H₄³⁺ as an irregular planar cluster, lowest π state: a lower bound from the local energy of a combination of Slater functions

An electron moves around these fixed nuclei, with positions (x, y, z) in bohr:
  1: charge 1 at (−0.1, 0.7, 0)
  2: charge 1 at (−0.1, −0.9, 0)
  3: charge 1 at (1.8, 0.1, 0)
  4: charge 1 at (−1.6, 0.1, 0)
E is the lowest level that is odd in z. In atomic units, without the constant repulsion between the nuclei, H = −∇²/2 + V, where V is the sum over the nuclei of −(charge)/(distance from the nucleus). The lowest such state is χ = z times a positive function, as it has no nodes beyond those that its symmetry forces. Since ∇²χ = 0, ∇²(χf) = χΔf, where Δf = ∇²f + 2∇χ·∇f/χ.
A variational calculation with many Gaussians gives E ≈ −1.2456 (computed). The task is to prove a lower bound without a basis set.

Terms that are alike share a coefficient, and are written as sums:
  Σ is over all the nuclei
  Σ_A is over nucleus 1
  Σ_B is over nucleus 2
  Σ_C is over nucleus 3
  Σ_K is over the pair (1, 2), 1.6 apart
  Σ_L is over the pair (1, 4), 1.6 apart
  Σ_M is over the pair (2, 4), 1.8 apart
  Σ_N is over the pair (1, 3), 2.0 apart
  Σ_O is over the pair (2, 3), 2.1 apart
  Σ_U is over the triple (1, 2, 3)
Inside a sum, a, b and d are the electron's distances from the first, second and third nucleus. So |∇a| = 1 and Δa = 4/a, and c = ∇a·∇b is the cosine of the angle between the directions to the two nuclei. Also r² = x² + y² + z².

For a positive function P, which may have cusps but no kink across a surface, the local energy of φ = χP is
  W = Hφ/φ = V − ΔP/(2P).
For any state ψ of this symmetry, integration by parts gives ⟨ψ|H − W|ψ⟩ = ∫|∇ψ − ψ∇φ/φ|²/2 ≥ 0, so E ≥ inf W (Barta's inequality). If P is a linear combination of fixed functions, W ≥ a given bound is one linear constraint on the coefficients for each point, so the best bound comes from linear programs, and needs no integrals. Only a few constraints are active. Adding a multiple of f to P changes W at the rate ((V − W)f − Δf/2)/P. The sum of these rates, weighted by the active constraints' Lagrange multipliers, is the rate at which the best bound starts to change, so it gives the coefficient's sign. The exception is an f that outgrows P far away, as a negative coefficient would then make P negative. Limits are for ε → 0⁺. Where W diverges, the constraint is that its leading coefficient is not negative, and the rates are those of that coefficient. The rates use the printed coefficients. Multipliers and optimized values are only computed. The multipliers add up to 1, apart from those where W diverges, and negligible ones are left out. “Proved” means that P > 0 and W ≥ the bound were verified for all configurations by interval arithmetic on boxes, with 1/r as a coordinate far away, and with each pole bounded through its coefficient. Proved bounds are rounded down, and the gaps and their percentages come from the bounds and E as printed.

Far away, W tends to −k²/2 if P falls off as exp(−kr), so the bound can only approach E if k ≤ √(−2E) ≈ 1.58. Start with equal orbitals on all the nuclei, P = Σ(exp(−1.3a)). At a nucleus, W has a pole with coefficient 2.6/P minus the charge. For one nucleus of each kind:
  nucleus 1: P ≈ 1.322, coefficient 0.967
  nucleus 2: P ≈ 1.282, coefficient 1.028
  nucleus 3: P ≈ 1.148, coefficient 1.265
  nucleus 4: P ≈ 1.230, coefficient 1.114
No pole is negative, and E ≥ −1.76 is proved, which leaves a gap of 0.51 to the computed E. W is lowest at (−0.5, −0.1, 0), 0.89 from nuclei 1 and 2, which is constraint (1).

Each new term comes from a scan of simple ones, with exponents and constants sized from the variational calculation. Every candidate in turn is added, with all the coefficients roughly optimized, and is set aside if that fails or makes them very large. One of the rest is picked by how close its bound comes to the computed E, with a penalty for a long formula. The other candidates shown are sampled afterwards, favouring those that gain, but leaving out any that beat it or nearly tie. Pairs of the candidates shown are tried too, though some may be skipped. A pair is kept only if it looks clearly better than those tried that include the term picked and have no tiny coefficient. The search also tries dropping a term that it added earlier. These tries are reported only when they are adopted.

Round 1. About 190 candidates are tried for a term βf, including these:
  f = Σ_K(exp(−1.3a − 0.65b)), Δf = Σ_K((−5.2/a − 2.6/b + 0.4225(5 + 4c)) exp(−1.3a − 0.65b)).
  f = Σ_U(abd exp(−0.44a − 0.44b − 0.44d)).
  f = Σ_L(exp(−1.3b)/(2 + a)), Δf = Σ_L((−5.2/(b(2 + a)) + 1.69/(2 + a) − 4/(a(2 + a)²) + 2.6c/(2 + a)² + 2/(2 + a)³) exp(−1.3b)).
  f = Σ_K((a − b)² exp(−0.65a − 0.65b)), Δf = Σ_K((8(a − b)/a − 2.6(a − b)²/a − 8(a − b)/b − 2.6(a − b)²/b + 4(1 − c) + 0.845(1 + c)(a − b)²) exp(−0.65a − 0.65b)).
  f = Σ_K((b − a) exp(−1.3b)), Δf = Σ_K((−4/a + 4/b − 5.2(b − a)/b + 2.6(c − 1) + 1.69(b − a)) exp(−1.3b)).
With all the coefficients optimized again:
  f | rate at (1) | best β | bound
  Σ_K(exp(−1.3a − 0.65b)) | 0.38 | 5.1 | −1.50
  Σ_U(abd exp(−0.44a − 0.44b − 0.44d)) | −1.2 | no gain (meaning under about 1% of what is left to gain)
  Σ_L(exp(−1.3b)/(2 + a)) | 0.040 | 0.22 | −1.74
  Σ_K((a − b)² exp(−0.65a − 0.65b)) | −1.1 | −0.34 | −1.53
  Σ_K((b − a) exp(−1.3b)) | 0.72 | 0.29 | −1.60
Keep Σ_K(exp(−1.3a − 0.65b)), so that P = Σ(exp(−1.3a)) + β Σ_K(exp(−1.3a − 0.65b)).
With β = 5, E ≥ −1.5 is proved, which leaves a gap of 0.25.
At the optimum, the active constraint is:
  (1) (1, −0.4, 0), 0.94 from nucleus 3: multiplier 1

Round 2. About 190 candidates are tried for a term γf, including these:
  f = Σ_M((a² − b²) exp(−2a)), Δf = Σ_M((−16a + 8b²/a + 4a² − 4b² + 8bc) exp(−2a)).
  f = Σ_N((a − b)² exp(−0.65a − 0.65b)), Δf = Σ_N((8(a − b)/a − 2.6(a − b)²/a − 8(a − b)/b − 2.6(a − b)²/b + 4(1 − c) + 0.845(1 + c)(a − b)²) exp(−0.65a − 0.65b)).
  f = Σ_N((b² − a²) exp(−2b)), Δf = Σ_N((8a²/b − 16b − 4a² + 8ac + 4b²) exp(−2b)).
  f = Σ_C(a³ exp(−1.3a)), Δf = Σ_C((18a − 13a² + 1.69a³) exp(−1.3a)). It outgrows P far away, so γ ≥ 0.
  f = Σ_O(exp(−0.65a − 0.65b)), Δf = Σ_O((−2.6/a − 2.6/b + 0.845(1 + c)) exp(−0.65a − 0.65b)).
  f = Σ_A(exp(−2a)), Δf = Σ_A((4 − 8/a) exp(−2a)).
  f = Σ_L((a + b) exp(−0.65a − 0.65b)), Δf = Σ_L((4/a − 2.6(a + b)/a + 4/b − 2.6(a + b)/b − 2.6(1 + c) + 0.845(1 + c)(a + b)) exp(−0.65a − 0.65b)). It outgrows P far away, so γ ≥ 0.
With all the coefficients optimized again:
  f | rate at (1) | best γ | bound
  Σ_M((a² − b²) exp(−2a)) | −0.30 | −0.051 | −1.485
  Σ_N((a − b)² exp(−0.65a − 0.65b)) | −0.25 | −0.22 | −1.452
  Σ_N((b² − a²) exp(−2b)) | 0.61 | 0.096 | −1.450
  Σ_C(a³ exp(−1.3a)) | −1.4 | no gain
  Σ_O(exp(−0.65a − 0.65b)) | 0.26 | 0.24 | −1.457
  Σ_A(exp(−2a)) | −0.039 | −1.6 | −1.447
  Σ_L((a + b) exp(−0.65a − 0.65b)) | −0.22 | no gain
Keep Σ_A(exp(−2a)), so that P = Σ(exp(−1.3a)) + β Σ_K(exp(−1.3a − 0.65b)) + γ Σ_A(exp(−2a)).
With γ = −1.6 and β = 7, E ≥ −1.46 is proved, which leaves a gap of 0.21.
At the optimum, the active constraints are:
  (1) (1, −0.4, 1), 1.4 from nucleus 3: multiplier 1
  (2) (ε − 0.1, 0.7, 0), on nucleus 1: the coefficient of 1/ε in W, multiplier 0.018

Round 3. About 190 candidates are tried for a term δf, including these:
  f = exp(−2√(3 + r²)), Δf = (4r²/(3 + r²) + 2r²/((3 + r²)√(3 + r²)) − 10/√(3 + r²)) exp(−2√(3 + r²)).
  f = Σ_M((a − b) exp(−1.3a)), Δf = Σ_M((4/a − 5.2(a − b)/a − 4/b + 2.6(c − 1) + 1.69(a − b)) exp(−1.3a)).
  f = Σ_B(exp(−1.3a)), Δf = Σ_B((1.69 − 5.2/a) exp(−1.3a)).
  f = Σ_L(exp(−1.3a)/(5 + b)), Δf = Σ_L((−5.2/(a(5 + b)) + 1.69/(5 + b) − 4/(b(5 + b)²) + 2.6c/(5 + b)² + 2/(5 + b)³) exp(−1.3a)).
  f = Σ_K(exp(−0.26a − 1.04b)), Δf = Σ_K((−1.04/a − 4.16/b + 0.0676(17 + 8c)) exp(−0.26a − 1.04b)).
With all the coefficients optimized again:
  f | rates at (1), (2) | weighted sum | best δ | bound
  exp(−2√(3 + r²)) | 0.0066, −0.013 | 0.0064 | 9.2 | −1.403
  Σ_M((a − b) exp(−1.3a)) | −0.072, 0.0011 | −0.072 | −0.091 | −1.443
  Σ_B(exp(−1.3a)) | 0.00124, −0.0682 | 0.000012 | no gain
  Σ_L(exp(−1.3a)/(5 + b)) | −0.0060, 0.096 | −0.0043 | −2.0 | −1.442
  Σ_K(exp(−0.26a − 1.04b)) | 0.014, −0.059 | 0.013 | no gain
Keep exp(−2√(3 + r²)), so that P = Σ(exp(−1.3a)) + β Σ_K(exp(−1.3a − 0.65b)) + γ Σ_A(exp(−2a)) + δ exp(−2√(3 + r²)).
With δ = 9, γ = −1 and β = 3.5, E ≥ −1.406 is proved, which leaves a gap of 0.16.
At the optimum, the active constraints are:
  (1) (−1.04, −0.47, 0), 0.80 from nucleus 4: multiplier 0.53
  (2) (1.04, −0.52, 0), 0.98 from nucleus 3: multiplier 0.47
  (3) (ε − 0.1, 0.7, 0), on nucleus 1: the coefficient of 1/ε in W, multiplier 0.027

Round 4. So far k = 1.3. Try other values in P = Σ(exp(−ka)) + β Σ_K(exp(−ka − 0.5kb)) + γ Σ_A(exp(−2a)) + δ exp(−2√(3 + r²)), optimizing the coefficients for each:
  k = 1.1: −1.625
  k = 1.2: −1.493
  k = 1.3: −1.403
  k = 1.4: −1.384
  k = 1.5: −1.428
Keep k = 1.4, so that P = Σ(exp(−1.4a)) + β Σ_K(exp(−1.4a − 0.7b)) + γ Σ_A(exp(−2a)) + δ exp(−2√(3 + r²)).
With δ = 10, γ = −0.7 and β = 1.4, E ≥ −1.387 is proved, which leaves a gap of 0.14.
At the optimum, the active constraints are:
  (1) (0.3, −0.1, 2.6), 2.7 from nuclei 1 and 2: multiplier 0.84
  (2) (−0.83, −0.16, 0), 0.81 from nucleus 4: multiplier 0.16
  (3) (ε − 0.1, 0.7, 0), on nucleus 1: the coefficient of 1/ε in W, multiplier 0.012

Round 5. About 190 candidates are tried for a term ηf, including these:
  f = z² exp(−2√(10 + r²)), Δf = (6 + 4r²z²/(10 + r²) + 2r²z²/((10 + r²)√(10 + r²)) − 18z²/√(10 + r²)) exp(−2√(10 + r²)).
  f = Σ_L(exp(−2a − 2b)), Δf = Σ_L((−8/a − 8/b + 8 + 8c) exp(−2a − 2b)).
  f = Σ_B(exp(−2a)), Δf = Σ_B((4 − 8/a) exp(−2a)).
  f = Σ_K((a − b)² exp(−0.7a − 0.7b)), Δf = Σ_K((8(a − b)/a − 2.8(a − b)²/a − 8(a − b)/b − 2.8(a − b)²/b + 4(1 − c) + 0.98(1 + c)(a − b)²) exp(−0.7a − 0.7b)).
With all the coefficients optimized again:
  f | rates at (1), (2), (3) | weighted sum | best η | bound
  z² exp(−2√(10 + r²)) | 0.018, −0.0041, 0 | 0.014 | 2.5 | −1.366
  Σ_L(exp(−2a − 2b)) | −0.00035, 0.075, 0.093 | 0.013 | 2.3 | −1.374
  Σ_B(exp(−2a)) | −0.024, −0.027, −0.033 | −0.025 | −0.31 | −1.379
  Σ_K((a − b)² exp(−0.7a − 0.7b)) | −0.081, −0.44, 1.9 | −0.12 | −0.29 | −1.362
Keep Σ_K((a − b)² exp(−0.7a − 0.7b)), so that P = Σ(exp(−1.4a)) + β Σ_K(exp(−1.4a − 0.7b)) + γ Σ_A(exp(−2a)) + δ exp(−2√(3 + r²)) + η Σ_K((a − b)² exp(−0.7a − 0.7b)).
With η = −0.3, δ = 9, γ = −0.08 and β = 0.4, E ≥ −1.363 is proved, which leaves a gap of 0.12.

So far, P = Σ(exp(−1.4a)) + 0.4 Σ_K(exp(−1.4a − 0.7b)) − 0.08 Σ_A(exp(−2a)) + 9 exp(−2√(3 + r²)) − 0.3 Σ_K((a − b)² exp(−0.7a − 0.7b))
gives E ≥ −1.363. The gap is 9.4% of the binding energy, −E.

The search went further. Those steps are left out, as each gained little or was not proved, but they did lead to a better bound. The best one proved is E ≥ −1.356, which leaves a gap of 0.11, and comes from
  P = Σ(exp(−1.4a)) + 10 exp(−2√(3 + r²)) − 0.26 Σ_K((a − b)² exp(−0.7a − 0.7b)) + 0.1 Σ_M((b² − a²) exp(−2b)).